The order of the low levels of C₃¹⁶⁺ (line, R = 0.5 bohr)

Two electrons move in the continuum around fixed nuclei: C(1), C(2) and C(3) lie on a line in that order, with spacing R, where R = 0.5. In atomic units Ĥ = h₁ + h₂ + 1/r₁₂, with h = −∇²/2 − 6/r_C(1) − 6/r_C(2) − 6/r_C(3). Energies omit the nuclear repulsion, 2·36/0.5 + 36/1 = 180. The point group is D∞h, of whose rotations about the z axis only multiples of 45° are used to sort the states. Levels are numbered 1¹Σg⁺, 2¹Σg⁺, … in each sector. How much of their order can be proved?

Bounds are rounded outwards (lower ones down, upper ones up). Gaps come from the printed numbers.

The states of h below −7.4 are counted by the eigenvalues above 1 of its Birman–Schwinger kernel. Expanding that in 1950 Sturmians, with a bound on the rest, shows that eigenvalue number 32 is at most 0.979, so there are only 31: 6×σg + 5×σu + 4×πu + 2×πg + 2×δg + δu + φu. Gaussian orbitals |i⟩ approximate those, and πg + πu + σg + σu more allow for correlation. Bounds on their residuals prove h ≥ Σ eᵢ|i⟩⟨i| − 7.4(1 − P), where P projects on all 37. These are the main ones used below, with their radius about the centre of charge, their mean inverse distance from each kind of centre (which shows where they sit) and their e:

orbital | √⟨r²⟩ | ⟨1/r_C(1)⟩ | ⟨1/r_C(2)⟩ | e
1σg | 0.327 | 2.38 | 5.37 | −43.098
1σu | 0.525 | 3.63 | 2.18 | −36.055
2σg | 0.526 | 3.43 | 3.36 | −31.279
1πu | 0.553 | 1.66 | 2.31 | −22.216
3σg | 0.74 | 1.46 | 1.91 | −17.837
1πg | 0.74 | 1.64 | 1.60 | −16.708
2σu | 0.87 | 1.67 | 1.75 | −15.621

Without repulsion a configuration has its bare energy, the sum of its e. A state with an electron outside P is only known to lie above −43.098 − 7.4 = −50.498, a ceiling on every bound from these orbitals. Bazley's projection restores part of the repulsion: by Cauchy–Schwarz, 1/r₁₂ is at least the operator that is (Q r₁₂ Q)⁻¹ on a set Q of configurations and 0 elsewhere, so that replacement lowers every level. Here Q holds all 1369 products, and the true Ĥ in the same space gives upper bounds (48 s). Each gap is relative to the level's distance below the one-electron ion at −43.087.

level | leading configuration (uncertified) | its bare energy | lower | upper | gap
1¹Σg⁺ | (1σg)² 99% | −43.098 − 43.098 = −86.196 | −83.274 | −83.005 | 0.67%
1³Σu⁺ | 1σg 1σu over 99% | −43.098 − 36.055 = −79.153 | −77.501 | −77.442 | 0.17%
1¹Σu⁺ | 1σg 1σu 99% | −43.098 − 36.055 = −79.153 | −76.698 | −76.446 | 0.76%
1³Σg⁺ | 1σg 2σg over 99% | −43.098 − 31.279 = −74.377 | −72.575 | −72.461 | 0.39%
2¹Σg⁺ | 1σg 2σg 82% | −43.098 − 31.279 = −74.377 | −71.975 | −71.664 | 1.1%
3¹Σg⁺ | (1σu)² 82% | −36.055 − 36.055 = −72.110 | −69.716 | −69.269 | 1.7%
2³Σu⁺ | 1σu 2σg over 99% | −36.055 − 31.279 = −67.334 | −65.982 | −65.906 | 0.33%
2¹Σu⁺ | 1σu 2σg 98% | −36.055 − 31.279 = −67.334 | −64.442 | −63.873 | 2.7%
1³Πu | 1σg 1πu over 99% | −43.098 − 22.216 = −65.314 | −63.534 | −63.465 | 0.34%
1¹Πu | 1σg 1πu 99% | −43.098 − 22.216 = −65.314 | −63.242 | −63.076 | 0.83%
4¹Σg⁺ | (2σg)² 90% | −31.279 − 31.279 = −62.558 | −60.409 | −60.067 | 2.0%
2³Σg⁺ | 1σg 3σg over 99% | −43.098 − 17.837 = −60.935 | −59.501 | −59.437 | 0.39%
5¹Σg⁺ | 1σg 3σg 91% | −43.098 − 17.837 = −60.935 | −59.366 | −59.178 | 1.2%
1³Πg | 1σg 1πg 98% | −43.098 − 16.708 = −59.806 | −58.367 | −58.289 | 0.51%
1¹Πg | 1σg 1πg 95% | −43.098 − 16.708 = −59.806 | −58.349 | −58.261 | 0.58%
3³Σu⁺ | 1σg 2σu 97% | −43.098 − 15.621 = −58.719 | −57.370 | −57.286 | 0.59%
3¹Σu⁺ | 1σg 2σu 94% | −43.098 − 15.621 = −58.719 | −57.243 | −57.046 | 1.4%
2³Πg | 1σu 1πu 98% | −36.055 − 22.216 = −58.271 | −56.710 | −56.646 | 0.47%
2¹Πg | 1σu 1πu 94% | −36.055 − 22.216 = −58.271 | −56.576 | −56.448 | 0.96%

The same calculation puts every other level at −55.416 or above, so exactly 8·1 + 3·2 + 5·3 + 3·6 = 47 states lie lower, counting each level's spin and spatial degeneracy. The proved order is 1¹Σg⁺ < 1³Σu⁺ < 1¹Σu⁺ < 1³Σg⁺ < 2¹Σg⁺ < 3¹Σg⁺ < 2³Σu⁺ < 2¹Σu⁺ < 1³Πu < 1¹Πu < 4¹Σg⁺ < 2³Σg⁺ < 5¹Σg⁺ < {1³Πg, 1¹Πg} < 3³Σu⁺ < 3¹Σu⁺ < 2³Πg < 2¹Πg, with overlapping enclosures in braces.

Separate Temple–Lehmann bounds with correlated Gaussians narrow 1¹Σg⁺ to [−83.0169563, −83.0168817], 1³Σu⁺ to [−77.4443890, −77.4443127] and 1¹Σu⁺ to [−76.4610012, −76.4609099].

Where one configuration makes up at least half of both a triplet and a singlet of the same symmetry, the best of these enclosures test Hund's rule. The means are those of the pure configuration in each spin:

configuration | levels | ⟨r₁₂⟩ | ⟨1/r₁₂⟩ | singlet − triplet | lower level
1σg 1σu | 1³Σu⁺, 1¹Σu⁺ | 0.673, 0.465 | 1.71, 2.78 | [0.9833115, 0.9834791] | triplet
1σg 2σg | 1³Σg⁺, 2¹Σg⁺ | 0.590, 0.530 | 1.90, 3.07 | [0.486, 0.911] | triplet
1σu 2σg | 2³Σu⁺, 2¹Σu⁺ | 0.879, 0.418 | 1.39, 3.48 | [1.464, 2.109] | triplet
1σg 1πu | 1³Πu, 1¹Πu | 0.628, 0.560 | 1.87, 2.31 | [0.223, 0.458] | triplet
1σg 3σg | 2³Σg⁺, 5¹Σg⁺ | 0.764, 0.754 | 1.51, 1.73 | [0.071, 0.323] | triplet
1σg 1πg | 1³Πg, 1¹Πg | 0.757, 0.750 | 1.54, 1.65 | [−0.060, 0.106] | undecided
1σg 2σu | 3³Σu⁺, 3¹Σu⁺ | 0.850, 0.836 | 1.49, 1.80 | [0.043, 0.324] | triplet
1σu 1πu | 2³Πg, 2¹Πg | 0.718, 0.707 | 1.62, 1.77 | [0.070, 0.262] | triplet